Classical Heisenberg spins on the honeycomb lattice, with J₁, J₃ and J₅

The infinite honeycomb lattice consists of the integer points (x, y) with x − y not divisible by 3, with metric R² = x² + xy + y². Each site has a classical unit vector S in three dimensions, and H = Σ J Sᵢ·Sⱼ, counting each pair once, with couplings labelled by symmetry class.

class | R² | example | pairs per site
1 | 1 | (1,0) to (0,1) | 3/2
3 | 4 | (−1,0) to (1,0) | 3/2
5 | 9 | (−2,0) to (1,0) | 3

Bound the ground-state energy per site, E₀, for (J₁, J₃, J₅) = (2, 1, 1), (3, −2, −2), (−10, 1, −3) and (20, −5, −8).

Upper bounds given as decimals are rounded up. Gaps come from the printed bounds.

The Luttinger–Tisza method relaxes |S| = 1 on every site to ⟨|S|²⟩ = 1 on average. The energy is then a quadratic form in Fourier modes, so E₀ ≥ min λ(k), where λ is the lowest eigenvalue of Λ = ½ Σ J e^(ik·r), summed over the separations r from one sublattice to another. Here k·r = ux + vy, and the sublattices are those of (0,1) and (1,0). The nonzero upper entries are
Λ₁₁ = Λ₂₂ = J₅(cos 3u + cos(3u−3v) + cos 3v)
Λ₁₂ = (1/2)J₁(e^(i(u−v)) + e^(iv) + e^(−iu)) + (1/2)J₃(e^(2iu) + e^(−2iv) + e^(i(−2u+2v)))

Symmetric points of the zone, with some exact eigenvalues, are:
k₁ = (0°, 0°): (6J₅ − 3J₁ − 3J₃)/2, (3J₁ + 3J₃ + 6J₅)/2
k₂ = (120°, 0°): 3J₅ (×2)
k₃ = (120°, 60°): (J₁ − 3J₃ − 2J₅)/2, (3J₃ − J₁ − 2J₅)/2

For (2, 1, 1), in terms of each class's mean C = ⟨Sᵢ·Sⱼ⟩, the energy per site is E = 3C₁ + (3/2)C₃ + 3C₅ ≥ −15/2. A squared sum of the spins a, b, c, … of a cluster is never negative, and averaging it over the cluster's symmetry images constrains these means. Brackets give the classes of its pairs.
On the centred triangle a (−1,0), b (2,0), c (0,1), d (−1,3) [ac, bc, cd in a further class 2, with R² = 3; ab, ad, bd in 5], ⟨|a + b − c + d|²⟩ = 4 + 6C₅ − 6C₂, so 2 + 3C₅ − 3C₂ ≥ 0. On the regular hexagon a (1,0), b (2,0), c (0,1), d (2,1), e (0,2), f (1,2) [ab, ac, bd, ce, df, ef in 1; ad, ae, bc, bf, cf, de in 2; af, be, cd in 3], ⟨|a + b + c + d + e + f|²⟩ = 6 + 12C₁ + 6C₃ + 12C₂, so 1 + 2C₁ + C₃ + 2C₂ ≥ 0. Adding these two with weights 2 and 3 cancels C₂ and leaves L₁ = 7 + 6C₁ + 3C₃ + 6C₅ ≥ 0. So E + 7/2 = (1/2)L₁ ≥ 0.
In floating point, λ = −3/2, 3, −3/2 at the symmetric points. The least found is −7/2, at k = (30°, −30°).
Coplanar spins at azimuth k·r + φ on the site at r (one φ for each sublattice), with k = (60°, 30°), φ = (0°, −173.1°), all at polar angle 90° (as whenever none is given), have C = (−0.73326, −0.20014, −1/3) and E ≤ −3.4999. So −7/2 ≤ E₀ ≤ −3.4999. Relative to the size of the upper bound, the gaps were 114% (bonds) and 0.0029% (squares, at the level of rounding). The lower bound used only ⟨|S|²⟩ = 1, so it holds for every mode. The uniform mode has eigenvalue 15/2, so at magnetization M, E ≥ −7/2 + 11M², and a field h ≥ 22, which adds −hM, saturates the spins.

For (3, −2, −2), E = (9/2)C₁ − 3C₃ − 6C₅ ≥ −27/2.
On a (−1,0), b (1,0), c (2,0), d (0,1) [bc, bd in 1; ad, cd in 2; ab in 3; ac in 5], ⟨|b + 2c + d − 2a|²⟩ = 10 + 6C₁ − 4C₃ − 8C₅, so L₂ = 5 + 3C₁ − 2C₃ − 4C₅ ≥ 0. So E + 15/2 = (3/2)L₂ ≥ 0.
Here λ = −15/2, −6, −5/2 at the symmetric points. The least found is −15/2, at k₁.
Collinear spins with k = (0°, 0°), φ = (0°, 180°) have C = (−1, −1, 1) and E = −15/2. So E₀ = −15/2. The gaps were 80% (bonds) and 0 (squares).

For (−10, 1, −3), E = −15C₁ + (3/2)C₃ − 9C₅ ≥ −51/2.
On (−1,0), (1,0), (2,0) [bc in 1; ab in 3; ac in 5], ⟨|a + b − 2c|²⟩ = 6 − 4C₁ + 2C₃ − 4C₅, so L₃ = 3 − 2C₁ + C₃ − 2C₅ ≥ 0. So E + 45/2 = (3/2)L₃ + 12(1 − C₁) + 6(1 − C₅) ≥ 0.
Here λ = −45/2, −9, −7/2 at the symmetric points. The least found is −45/2, at k₁.
Collinear spins with k = (0°, 0°), φ = (0°, 0°) have C = (1, 1, 1) and E = −45/2. So E₀ = −45/2. The gaps were 13% (bonds) and 0 (squares).

For (20, −5, −8), E = 30C₁ − (15/2)C₃ − 24C₅ ≥ −123/2. Better, E + 93/2 = (15/4)L₂ + (75/4)(1 + C₁) + 9(1 − C₅) ≥ 0.
Here λ = −93/2, −24, −19/2 at the symmetric points. The least found is −93/2, at k₁.
Collinear spins with k = (0°, 0°), φ = (0°, 180°) have C = (−1, −1, 1) and E = −93/2. So E₀ = −93/2. The gaps were 32% (bonds) and 0 (squares).